Lowest energy at 2 flux quanta per cell in a rectangular lattice with plane group pm

A spinless charge in the infinite plane has H = (−i∇ − A)² + V, with

V = 0.05 C₁ + 0.05 C₂ − 0.05 C₃
C₁ = cos y
C₂ = sin y
C₃ = cos x sin y

The coordinates are the phases bᵢ·r of the cell's reciprocal basis, so ∇² = ∂x² + 0.5∂y², with energies in units of ħ²b₁²/2m. Reciprocal vectors G = (h, j) have integer entries, and |G|² = h² + 0.5j². Lengths are in units of 1/b₁. The field B = curl A is uniform, and B times the cell's area is 2π × 2. Bound the bottom E₀ of the spectrum.

Bounds are rounded outwards (lower ones down, upper ones up) unless marked ≈, and the factors exp(−X/2) and √(1 − exp(−X)) below are rounded up. Percentages come from the printed numbers.

The cell's area is 4π²/√0.5, so B ≈ 0.22507908, and without V the Landau levels are (2n + 1)B. Term by term V ≥ −(0.05×1 + 0.05×1 + 0.05×1) = −0.15, and subdividing the cell proves V ≥ v = −0.112. Hence E₀ ≥ B + v ≥ 0.1130. By the diamagnetic inequality, E₀ is also at least its value with no field, which plane waves put above −0.0054. To mix the two, let K = (−i∇ − A)² ≥ B and write H = 0.9K + (0.1K + V). The bracket is at least the bottom of −0.1∇² + V, which plane waves put above −0.0372. So E₀ ≥ 0.9B − 0.0372 ≥ 0.1653, better than either.

Let P project on the lowest Landau level. It turns a wave exp(iG·r) into exp(−X/2) times a unitary, with X = |G|²/2B. These are the waves of V and V²:

wave | G² | sum of coefficients' sizes ≤ | X | exp(−X/2) ≤
C₁ | 0.5 | 1 | 1.1107 | 0.574
C₂ | 0.5 | 1 | 1.1107 | 0.574
C₃ | 1.5 | 1 | 3.3322 | 0.189
C₄ = cos x | 1 | 1 | 2.22 | 0.330
C₅ = cos 2y | 2 | 1 | 4.44 | 0.109
C₆ = sin 2y | 2 | 1 | 4.44 | 0.109
C₇ = cos x cos 2y | 3 | 1 | 6.66 | 0.036
C₈ = cos x sin 2y | 3 | 1 | 6.66 | 0.036
C₉ = cos 2x | 4 | 1 | 8.89 | 0.012
C₁₀ = cos 2x cos 2y | 6 | 1 | 13.3 | 0.002

So ‖PVP‖ ≤ 0.05×0.574 + 0.05×0.574 + 0.05×0.189 = 0.06685. Each wave leaks out of the level with amplitude √(1 − exp(−X)), so the squared coupling to higher levels is at most (0.05×0.819 + 0.05×0.819 + 0.05×0.982)² ≤ 0.01717. It's also at most ‖PV²P‖, and
V² = 0.003125 − 0.0025 C₄ − 0.000625 C₅ + 0.0025 C₆ + 0.0025 C₇ − 0.0025 C₈ + 0.000625 C₉ − 0.000625 C₁₀
makes that at most 0.003125 + 0.0025×0.33 + 0.000625×0.109 + 0.0025×0.109 + 0.0025×0.036 + 0.0025×0.036 + 0.000625×0.012 + 0.000625×0.002 ≤ 0.00448. The two blocks of H are at least B − 0.06685 ≥ 0.15822 and 3B + v ≥ 0.56323. The 2×2 matrix with that diagonal and squared coupling 0.00448 gives E₀ ≥ 0.1474, which is no improvement. From above, the level's Gaussian state damps each wave by exp(−X). Centred at (1, 4/3)π, where C₁ ≈ −0.500, C₂ ≈ −0.866 and C₃ ≈ 0.866, it gives E₀ ≤ 0.2011.

The unitaries for (1, 0) and (0, 1) commute up to exp(±2πi × 1/2), so they reduce to 2×2 clock and shift matrices, times phases exp(iθ₁) and exp(iθ₂). Now let P keep N levels. At each θ, Ritz's method gives an upper bound. Any E < (2N + 1)B + v is a lower one if no eigenvalue falls below it on subtracting [PV²P − (PVP)²]/[(2N + 1)B + v − E] (Schur). The best state's energy is stationary in θ, so a grid of half-spacing δ misses it by at most ½Σ|V(G)|(|h| + |j|)²δ² ≈ 0.135δ², an allowance that the lower bounds include.

N | (2N + 1)B + v | E₀ ≥ | E₀ ≤ | width/(B − E₀) | allowance for θ | time
1 | 0.56 | 0.1794 | 0.1840 | 11% | 0.00011 | 0.3 s
2 | 1.01 | 0.1818 | 0.1839 | 4.9% | 1.3×10⁻⁵ | 0.4 s
4 | 1.91 | 0.18233 | 0.18256 | 0.54% | 1.4×10⁻⁶ | 0.7 s
8 | 3.71 | 0.1823724 | 0.1823757 | 0.0077% | 1.4×10⁻⁶ | 0.9 s
32 | 14.52 | 0.1823727 | 0.1823742 | 0.0035% | 1.4×10⁻⁶ | 4.2 s

So 0.1823727 ≤ E₀ ≤ 0.1823742, and the lattice lowers the energy by between 0.0427048 and 0.0427064. The lowest level's upper bound alone finds 96% of the proved 0.0427048. At other fields:

flux quanta | B | E₀ | B − E₀
0 | 0 | [−0.0054, −0.0053] | [0.0053, 0.0054]
1 | 0.11254 | [0.0845, 0.0847] | [0.0278, 0.0281]
2 | 0.22507908 | [0.1823727, 0.1823742] | [0.0427048, 0.0427064]
4 | 0.45016 | [0.3935, 0.3937] | [0.0564, 0.0567]